Quantum free energy of a double well with a promoting mode at T = 1/2

With ħ and Boltzmann's constant 1, H = (p_x² + p_y²)/2 + V on the whole plane, and V = −3x² + 2y² + (x² − (1/4)y)² + (1/4)x⁴. Bound F = −T ln Z, where Z = tr e^(−H/T).

Bounds are rounded outwards (lower ones down, upper ones up), and the gaps between them come from the printed numbers, unless stated otherwise.

Expanded, V = (5/4)x⁴ − (1/2)x²y − 3x² + (33/16)y².

Take a Gaussian state centred at (0, 1/12) with covariances [1/2, 0; 0, 1/4] in position and [7/10, 0; 0, 11/10] in momentum. By Wick, ⟨x⁴⟩ = 3/4, ⟨x²y⟩ = 1/24, ⟨x²⟩ = 1/2 and ⟨y²⟩ = 37/144, so ⟨H⟩ = 9/10 + 15/16 − 1/48 − 3/2 + 407/768 = 3251/3840. The covariances' product has eigenvalues (n + ½)² = 11/40, 7/20, and those Bose occupations give the entropy S = Σ[(n + 1)ln(n + 1) − n ln n] ≈ 0.4300. Any state has ⟨H⟩ − TS ≥ F (Gibbs–Bogoliubov), so F ≤ 0.6317.

Oscillator states |n,m⟩ of frequencies 13/10 and 2 about (0, 1/10) have ⟨H⟩ ≈ 1.10947n² − 0.586686n + 2.03125m + 0.742907, whose lowest values are 0.743, 1.266, 2.774, 3.297, 4.007, 4.805. By Peierls's inequality their Boltzmann factors sum to at most Z, so all those with n, m ≤ 17 together give F ≤ 0.5831.

From below, V = (3/14)x² + 2y² − (9/14)y − 405/196 + P with P = (x² − (1/4)y − 9/7)² + (1/4)(x² − 9/7)² ≥ 0. Dropping P lowers every level, and leaves a harmonic well with floor −3321/1568 at (0, 9/56) and ω² = 3/7, 4. The floor plus Σ T ln(2 sinh(ω/2T)), about −2.11798 + 0.16997 + 0.99076, gives F ≥ −0.9573.

Golden–Thompson, tr e^(A+B) ≤ tr e^A e^B, puts F above its classical value: Z ≤ (T/2π) ∫e^(−V/T). The first factor is 0.07958, and interval arithmetic puts the integral at most 38.486, so F ≥ −0.5597.

Jensen's inequality for paths about their centroid (Feynman–Hibbs) smears V with variance 1/(12T) = 1/6 into (5/4)x⁴ − (1/2)x²y − (7/4)x² + (33/16)y² − (1/12)y − 5/96. The same formula then bounds Z from below, with an integral of at least 5.212, so F ≤ 0.4401.

Another split, picked for its gap in a larger basis, is V = (17/6)x² + 2y² − (7/6)y − 245/36 + P with P = (x² − (1/4)y − 7/3)² + (1/4)(x² − 7/3)². Now keep P, and let Π project on the harmonic well's states of few quanta. The levels of ΠHΠ bound F from above. Replacing P by the smaller PΠ(ΠPΠ)⁻¹ΠP (Bazley–Fox) bounds it from below, and changes only finitely many harmonic levels, so the rest sum exactly. Gaps are relative to the estimated mean energy above V's minimum, Δ ≈ 2.46.
quanta | states | F ≥ | F ≤ | gap/Δ | time
1 | 3 | −1.242 | 1.032 | 92% | <0.01 s
2 | 6 | −0.013 | 0.466 | 19% | <0.01 s
4 | 15 | 0.257 | 0.290 | 1.3% | <0.01 s
6 | 28 | 0.2656 | 0.2755 | 0.40% | <0.01 s
8 | 45 | 0.2671 | 0.2689 | 0.073% | 0.01 s
12 | 91 | 0.267577 | 0.267666 | 0.0036% | 0.03 s
16 | 153 | 0.2675923 | 0.2675948 | 0.00010% | 0.06 s
22 | 276 | 0.2675927 | 0.2675928 | 4.1×10⁻⁶% | 0.2 s
With 15 states the first levels lie in [0.41, 0.45], [0.95, 1.00], [2.38, 2.46], [2.95, 3.03], [3.00, 3.13], [4.24, 4.58]. With the first split, 45 states would leave an unrounded gap of 9.7% of Δ. That split's harmonic bound beats the first row's lower bound.

These are the bounds on F over a range of temperatures, with each simple method's parameters chosen anew.
T | harmonic: F ≥ | classical: F ≥ | 276 states | Gaussian: F ≤ | Peierls: F ≤ | Hibbs: F ≤
1 | −1.599 | −0.709 | [−0.233, −0.232] | 0.235 | 0.103 | −0.188
1/2 | −0.958 | −0.560 | [0.267, 0.268] | 0.632 | 0.584 | 0.441
1/4 | −0.789 | −0.845 | [0.398, 0.399] | 0.693 | 0.690 | 0.881
1/8 | −0.750 | −1.170 | [0.424, 0.425] | 0.696 | 0.694 | 1.726